Temple's bound for H₈⁷⁺ as a piece of the diamond lattice

Nuclei 1–8, each of charge 1, are fixed at (0,0,2), (0,2,0), (1,1,1), (1,3,3), (2,0,0), (2,2,2), (3,1,3) and (3,3,1), in units of 4/√3. An electron in ℝ³, at distances r₁, …, r₈ from them, has H = −½Δ − 1/r₁ − … − 1/r₈ in atomic units. We enclose its ground energy E from a trial function's mean ⟨H⟩ and variance σ².

Bounds are rounded outwards (lower ones down, upper ones up), and gaps come from the printed numbers. Each basis's ⟨H⟩ and Eckart's numerator are rounded up, and ρ and Eckart's denominator down.

The point group D₃d makes the sites within {1,2,4,5,7,8} and {3,6} equivalent. The distances, which the sums use unrounded, are
site | to 1 | to 2 | to 3 | to 4 | to 5 | to 6 | to 7 | to 8 | others' charge/distance, summed | ⟨H⟩ in its 1s orbital
1 | 0 | 6.53 | 4 | 7.66 | 6.53 | 6.53 | 7.66 | 10.1 | 1.07 | −1.57
3 | 4 | 4 | 0 | 6.53 | 4 | 4 | 6.53 | 6.53 | 1.46 | −1.96

The ground state has no node, so the group leaves it unchanged, and all trial functions below are invariant too. If ρ is at most the next level of that symmetry, then ⟨(H−E)(H−ρ)⟩ ≥ 0, so E ≥ ⟨H⟩ − σ²/(ρ − ⟨H⟩) once ⟨H⟩ < ρ. Birman–Schwinger with N Sturmian shells on each of the 8 sites and a bounded tail certifies these floors under the first three such levels:
N | lowest | second | third | time
2 | −5.56 | −5.56 | −4.03 | 10 ms
4 | −2.89 | −2.89 | −2.01 | 10 ms
6 | −2.21 | −2.05 | −1.59 | 40 ms
8 | −2.06 | −1.74 | −1.48 | 50 ms
12 | −2.02 | −1.62 | −1.45 | 0.3 s
17 | −2.008 | −1.591 | −1.443 | 3.0 s
So take ρ = −1.6.

As a first trial function u, add up
e^(−0.4rᵢ²) + e^(−2.5rᵢ²) for i = 1,2,4,5,7,8;
2e^(−0.08rᵢ²) + 10e^(−0.4rᵢ²) + 8e^(−2.5rᵢ²) for i = 3,6.
With T = −½Δ and V = T − H, normalized u has ⟨T⟩ = 0.369, ⟨V⟩ = 2.349, ‖Tu‖² = 0.619, 2⟨Tu,Vu⟩ = 2.764 and ⟨V²⟩ = 6.276. So ⟨H⟩ is in [−1.981, −1.980] and σ² = ‖Hu‖² − ⟨H⟩² ≈ 0.619 − 2.764 + 6.276 − 3.923, from unrounded integrals, is at most 0.209, which gives E ≥ −1.981 − 0.209/0.38 ≥ −2.54.

Now give each site Gaussians with exponents 0.02×2.5ʲ, j = 0–31 for s, 1–10 for p, 1–6 for d and 2–4 for f, and keep their combinations of that symmetry; the interval integrals take 10 s. Temple uses the Ritz vector, and Lehmann's bound is Temple's maximized over the basis, which grows in j or in angular momentum, whichever gives the smaller σ². The split is the percentage of σ² within 0.12 of a site, from 0.12 to 1.2, and beyond 1.2 (uncertified).
basis | size | ⟨H⟩ | σ² ≤ | split | Temple | Lehmann | its gap/(−E)
s, j≤3 | 8 | −1.947 | 0.239 | 35/54/11 | −2.64 | −2.40 | 23%
s, j≤6 | 14 | −1.995 | 0.188 | 83/14/3 | −2.48 | −2.29 | 15%
s, j≤10 | 22 | −1.9974 | 0.0427 | 87/3/10 | −2.105 | −2.088 | 4.5%
s, j≤15 | 32 | −1.9974 | 0.00927 | 42/13/45 | −2.021 | −2.020 | 1.1%
sp, j≤15 | 62 | −2.0033 | 0.00448 | 85/3/12 | −2.015 | −2.014 | 0.53%
sp, j≤20 | 72 | −2.00334 | 0.00114 | 41/13/46 | −2.0062 | −2.0057 | 0.12%
spd, j≤20 | 96 | −2.00355 | 0.000590 | 70/6/24 | −2.0051 | −2.0049 | 0.067%
spd, j≤25 | 106 | −2.003556 | 0.000235 | 25/15/60 | −2.00414 | −2.00402 | 0.023%
spdf, j≤25 | 124 | −2.003599 | 6.23×10⁻⁵ | 69/9/22 | −2.00376 | −2.00373 | 0.0065%
spdf, j≤31 | 136 | −2.0035999 | 2.62×10⁻⁵ | 25/22/53 | −2.003665 | −2.003640 | 0.0020%
In the last row Temple's bound is 2.62×10⁻⁵/0.404 ≈ 6.5×10⁻⁵ under ⟨H⟩, and beats the Sturmian floor −2.008.

Raising the top exponent from 191 to 18626 divides σ² by 4.6 and lifts Temple's bound by 0.084, while the unrounded ⟨H⟩ moves by 8×10⁻⁶. A missing cusp costs variance in proportion to (charge × ψ)² at the site. The best ψ has |ψ| = 0.025 at {1,2,4,5,7,8} and |ψ| = 0.38 at {3,6}, which, counting every site, predicts shares of 1% and 99%; within 0.12 of the sites, the row s, j≤10 has 2% and 98%. In the row s, j≤6, Lehmann's vector cuts Temple's error, measured from −2.0035999, 1.7-fold although only 87% of it is the wanted state; 7% is the last row's second Ritz state, at −1.58.

Leaving out some of the 136 functions moves the two unrounded bounds as follows:
left out | ⟨H⟩ rises by | Lehmann falls by
j>10 | 7.3×10⁻⁶ | 0.072
exponents up to 0.05 | 4.4×10⁻⁷ | 3.9×10⁻⁶
p | 0.00091 | 0.0028
d | 7.3×10⁻⁵ | 0.00032
f | 4.4×10⁻⁵ | 0.00029
those on {1,2,4,5,7,8} | 0.0012 | 0.00093
those on {3,6} | 0.11 | 0.13

The second level's floor from N = 6, −2.05, is under E itself and can't serve as ρ. With ρ = −1.74 from N = 8, Temple's last gap would be 9.9×10⁻⁵ in place of 6.5×10⁻⁵. Ignoring symmetry, ρ couldn't exceed the first excited level, about −1.9116 (uncertified), which would widen the gap at least 4.3-fold. Lehmann's method with two levels under ρ = −1.45 gives E ≥ −2.003629. Its floor for the second level of this symmetry, with the second Ritz value, puts that level in [−1.58155, −1.58142], which is [0.42204, 0.42221] above E. By Eckart's inequality, at most (⟨H⟩ − E)/(ρ − E) ≤ 3.0×10⁻⁵/0.403 ≤ 7.5×10⁻⁵ of the last Ritz vector's squared norm lies outside the true state. Altogether −2.003629 ≤ E ≤ −2.0035999.